A Schur complement for the Bose–Hubbard model on two triangles that share a side

The bonds ⟨ij⟩ are 1–2, 1–3, 2–3, 2–4, 3–4. N bosons have H = −Σ t(bᵢ†bⱼ + bⱼ†bᵢ) + Σ U nᵢ(nᵢ − 1)/2. Enclose the lowest eigenvalue E₀ for
  (a) N = 3; t = 3; U = 1
  (b) N = 3; t = 1; U = 3 on sites 1, 4 and 20 elsewhere

Bounds, including intermediate ones, are rounded outwards (lower ones down, upper ones up). Percentages come from the rounded numbers as printed.

(a) Use the symmetric wavefunction ψ of the N positions, labelled by the sites' occupations. A hop from a site with n bosons then carries a factor n. No off-diagonal element is positive, so by Perron–Frobenius some ground state is nonnegative and has every symmetry. Up to the site permutations (1 4) and (2 3), the amplitudes (with their weights) are ψ₁ on 3000 (2), ψ₂ on 2100 (12), ψ₃ on 2001 (6), ψ₄ on 1200 (12), ψ₅ on 1110 (12), ψ₆ on 1101 (12), ψ₇ on 0300 (2), ψ₈ on 0210 (6). The weight w counts the configurations that share an amplitude, times N!/Π nᵢ!. H is symmetric for the squared norm Σ wψ², and ⟨H⟩ = Σ wψ(Hψ)/Σ wψ². On the amplitudes, H acts as
  (Hψ)₁ = 3ψ₁ − 18ψ₂
  (Hψ)₂ = −3ψ₁ − 2ψ₂ − 3ψ₃ − 6ψ₄ − 6ψ₅
  (Hψ)₃ = −6ψ₂ + ψ₃ − 12ψ₆
  (Hψ)₄ = −6ψ₂ + ψ₄ − 6ψ₅ − 6ψ₆ − 3ψ₇ − 3ψ₈
  (Hψ)₅ = −6ψ₂ − 6ψ₄ − 6ψ₆ − 6ψ₈
  (Hψ)₆ = −6ψ₃ − 6ψ₄ − 6ψ₅ − 3ψ₆
  (Hψ)₇ = −18ψ₄ + 3ψ₇ − 9ψ₈
  (Hψ)₈ = −6ψ₄ − 12ψ₅ − 3ψ₇ − 5ψ₈

Single out ψ₈, which has the lowest diagonal entry. Call its index a, and write Hₐₖ for the coefficient of ψₖ in (Hψ)ₐ. The block Q of the other amplitudes has no positive off-diagonal element. So for any positive vector u, it exceeds the diagonal matrix of the ratios dₖ = (Qu)ₖ/uₖ by a sum of squares. Eliminating those amplitudes then proves H ≥ E, if E is below every dₖ and Σₖ HₐₖHₖₐ/(dₖ − E) ≤ Hₐₐ − E. With u = (1, …, 1) the ratios are −15, −20, −17, −20, −18, −21, −15, and E = −24.19 passes:
  18/(−20 + 24.19) + 72/(−18 + 24.19) + 27/(−15 + 24.19) ≤ 18.8656 ≤ −5 + 24.19 = 19.19.

For an upper bound, ψ = (3, 4, 3, 5, 5, 4, 6, 6) has Hψ = (−63, −86, −69, −109, −114, −90, −126, −138) and ⟨H⟩ = (−378 − 4128 − 1242 − 6540 − 6840 − 4320 − 1512 − 4968)/(18 + 192 + 54 + 300 + 300 + 192 + 72 + 216) = −1247/56 ≤ −22.2678. Second-order perturbation theory, Hₐₐ − Σₖ HₐₖHₖₐ/(Hₖₖ − Hₐₐ), gives −5 − 3 − 72/5 − 27/8 = −25.775, provably too low.

Hence −24.19 ≤ E₀ ≤ −22.2678, a gap of 8.6% of the trial energy's depth below the best unsymmetrized configuration (at 0). Numerically (uncertified) E₀ ≈ −22.2891, so the lower bound has 99% of the slack.

(b) Now
  (Hψ)₁ = 9ψ₁ − 6ψ₂
  (Hψ)₂ = −ψ₁ + 2ψ₂ − ψ₃ − 2ψ₄ − 2ψ₅
  (Hψ)₃ = −2ψ₂ + 3ψ₃ − 4ψ₆
  (Hψ)₄ = −2ψ₂ + 20ψ₄ − 2ψ₅ − 2ψ₆ − ψ₇ − ψ₈
  (Hψ)₅ = −2ψ₂ − 2ψ₄ − 2ψ₆ − 2ψ₈
  (Hψ)₆ = −2ψ₃ − 2ψ₄ − 2ψ₅ − ψ₆
  (Hψ)₇ = −6ψ₄ + 60ψ₇ − 3ψ₈
  (Hψ)₈ = −2ψ₄ − 4ψ₅ − ψ₇ + 18ψ₈

Single out ψ₆. With u = (3, 5, 6, 2, 8, 1, 2) the ratios are −1, −19/5, 4/3, 11/2, −9/4, 42, −1/2, and E = −4.53 passes:
  8/(4/3 + 4.53) + 4/(11/2 + 4.53) + 4/(−9/4 + 4.53) ≤ 3.5177 ≤ −1 + 4.53 = 3.53.

With u = (9, 19, 27, 8, 34, 2, 7) the ratios are −11/3, −82/19, 43/27, 45/8, −2, 51/2, −4, and E = −4.41 passes:
  8/(43/27 + 4.41) + 4/(45/8 + 4.41) + 4/(−2 + 4.41) ≤ 3.3912 ≤ −1 + 4.41 = 3.41.

For an upper bound, ψ = (5, 11, 16, 5, 20, 24, 1, 4) has Hψ = (−21, −49, −70, −15, −88, −106, 18, −19) and ⟨H⟩ = (−210 − 6468 − 6720 − 900 − 21120 − 30528 + 36 − 456)/(50 + 1452 + 1536 + 300 + 4800 + 6912 + 2 + 96) ≤ −4.3811. Second-order perturbation theory gives −1 − 2 − 4/21 − 4 ≈ −7.190, provably too low.

Hence −4.41 ≤ E₀ ≤ −4.3811, a gap of 0.66% of the trial energy's depth below the best unsymmetrized configuration (at 0). Numerically E₀ ≈ −4.3839, so the lower bound has 90% of the slack.